Frustrating spins 1/2 on a 10-site fragment of the face-centred cubic lattice

All 10 sites have spin s = 1/2. H = Σ J Sᵢ·Sⱼ over 18 bonds:
J = 2 on 1–8, 2–9, 5–8, 6–9
J = 1 on 3–8, 4–9, 7–8, 7–9, 8–10, 9–10
J = x on 1–3, 1–7, 2–4, 2–7, 3–5, 4–6, 5–10, 6–10
As x rises from 0, bound the first point x* at which the ground state's total spin changes.

Bounds are rounded outwards (lower ones down, upper ones up), and the intercepts and slopes of the states' lines are rounded up. Percentages come from the printed bounds.

Write H = A + xB. For x ≤ 0, Lieb–Mattis applies to the sublattices {1…7,10} and {8,9}, of spins 8×1/2 = 4 and 2×1/2 = 1, so S = 3. Let E be the lowest energy with S = 3, and F that of the other 5 sectors. Certified diagonalization (<0.1 s) gives, at x = 0:
S | multiplets | energy ≥ | slope ⟨B⟩ ≤
0 | 42 | −4.329 | 0.915
1 | 90 | −4.640 | 1.171
2 | 75 | −4.884 | 1.541
3 | 35 | −5.092 | 1.881
4 | 9 | −0.937 | 1.979
5 | 1 | 3.499 | 2.001

Split B into solvable pieces, with S(…) summing spins:
  S₁·S(3,7) ≥ −(1/2)×(1 + 1) = −1; likewise S₂·S(4,7), S₅·S(3,10) and S₆·S(4,10)
So B ≥ −4×1 = −4. By Weyl, F ≥ −4.884 − 4x while E's state at x = 0 gives E ≤ −5.091 + 1.881x, so x* ≥ 0.207/5.881 ≥ 0.0351.

E and F are concave, so they lie above their chords and below their states' lines ⟨A⟩ + x⟨B⟩. The spin holds while one of E's lines is under F's chords, and has changed once one of F's lines is under E's chords. A coarse scan first finds the spin changed at x = 0.5, so start there.
x = 0.5: E ≥ −4.165 with line −5.073 + 1.819x, and F ≥ −4.771 (S = 1) with line −3.85 − 1.839x.
  −5.091 + 1.881x minus F's chord is −0.207 at 0 and 0.6205 at 0.5, so x* ≥ 0.5×0.207/0.8275 ≥ 0.12.
  −3.85 − 1.839x minus E's chord is 1.242 at 0 and −0.6045 at 0.5, so x* ≤ 0.5×1.242/1.8465 ≤ 0.34.
x = 0.2: E ≥ −4.718 with line −5.089 + 1.861x, and F ≥ −4.583 (S = 2) with line −4.864 + 1.412x.
  [0, 0.2] is safe: at worst, at 0.2, −4.716 < −4.583.
  −5.089 + 1.861x minus F's chord is −0.1338 at 0.2 and 0.6125 at 0.5, so x* ≥ 0.2 + 0.3×0.1338/0.7463 ≥ 0.253.
  −3.85 − 1.839x minus E's chord is 0.5002 at 0.2 and −0.6045 at 0.5, so x* ≤ 0.2 + 0.3×0.5002/1.1047 ≤ 0.336.
x = 0.4: E ≥ −4.348 with line −5.081 + 1.835x, and F ≥ −4.594 (S = 1) with line −3.914 − 1.695x.
  −5.089 + 1.861x minus F's chord is −0.1338 at 0.2 and 0.2494 at 0.4, so x* ≥ 0.2 + 0.2×0.1338/0.3832 ≥ 0.269.
  −3.914 − 1.695x minus E's chord is 0.465 at 0.2 and −0.244 at 0.4, so x* ≤ 0.2 + 0.2×0.465/0.709 ≤ 0.332.
x = 0.3: E ≥ −4.532 with line −5.086 + 1.849x, and F ≥ −4.485 (S = 2) with line −4.585 + 0.338x.
  [0.2, 0.3] is safe: at worst, at 0.3, −4.531 < −4.485.
  −5.086 + 1.849x minus F's chord is −0.0463 at 0.3 and 0.2476 at 0.4, so x* ≥ 0.3 + 0.1×0.0463/0.2939 ≥ 0.315.
  −3.914 − 1.695x minus E's chord is 0.1095 at 0.3 and −0.244 at 0.4, so x* ≤ 0.3 + 0.1×0.1095/0.3535 ≤ 0.331.
x = 0.34: E ≥ −4.4578 with line −5.0845 + 1.8434x, and F ≥ −4.4957 (S = 1) with line −3.9724 − 1.5389x.
  −5.0845 + 1.8434x minus F's chord is −0.04648 at 0.3 and 0.037956 at 0.34, so x* ≥ 0.3 + 0.04×0.04648/0.084436 ≥ 0.3220.
  −3.9724 − 1.5389x minus E's chord is 0.09793 at 0.3 and −0.037826 at 0.34, so x* ≤ 0.3 + 0.04×0.09793/0.135756 ≤ 0.3289.
x = 0.325: E ≥ −4.4855 with line −5.0852 + 1.8454x, and F ≥ −4.4784 (S = 2) with line −4.5408 + 0.1925x.
  [0.3, 0.325] is safe: at worst, at 0.325, −4.485 < −4.479.
  −5.0852 + 1.8454x minus F's chord is −0.007045 at 0.325 and 0.037936 at 0.34, so x* ≥ 0.325 + 0.015×0.007045/0.044981 ≥ 0.3273.
x = 0.33: E ≥ −4.4763 with line −5.0849 + 1.8448x, and F ≥ −4.4805 (S = 1) with line −3.9843 − 1.5033x.
  −5.0852 + 1.8454x minus F's chord is −0.007045 at 0.325 and 0.004282 at 0.33, so x* ≥ 0.325 + 0.005×0.007045/0.011327 ≥ 0.3281.
  −3.9843 − 1.5033x minus E's chord is 0.0126275 at 0.325 and −0.004089 at 0.33, so x* ≤ 0.325 + 0.005×0.0126275/0.0167165 ≤ 0.3288.

So 0.3281 ≤ x* ≤ 0.3288. The width is 0.21% of the lower end, and Weyl's bound reached 11% of that end. To first order in x, S = 2 would cross at (−4.884 + 5.092)/(1.881 − 1.541) ≈ 0.612. Classical spins start to cant near 0.369. Further diagonalization finds a ground state with S = 1 at x = 0.33, 0.5, 1, 1.5, 2 and 3; S = 0 at x = 5 and 10.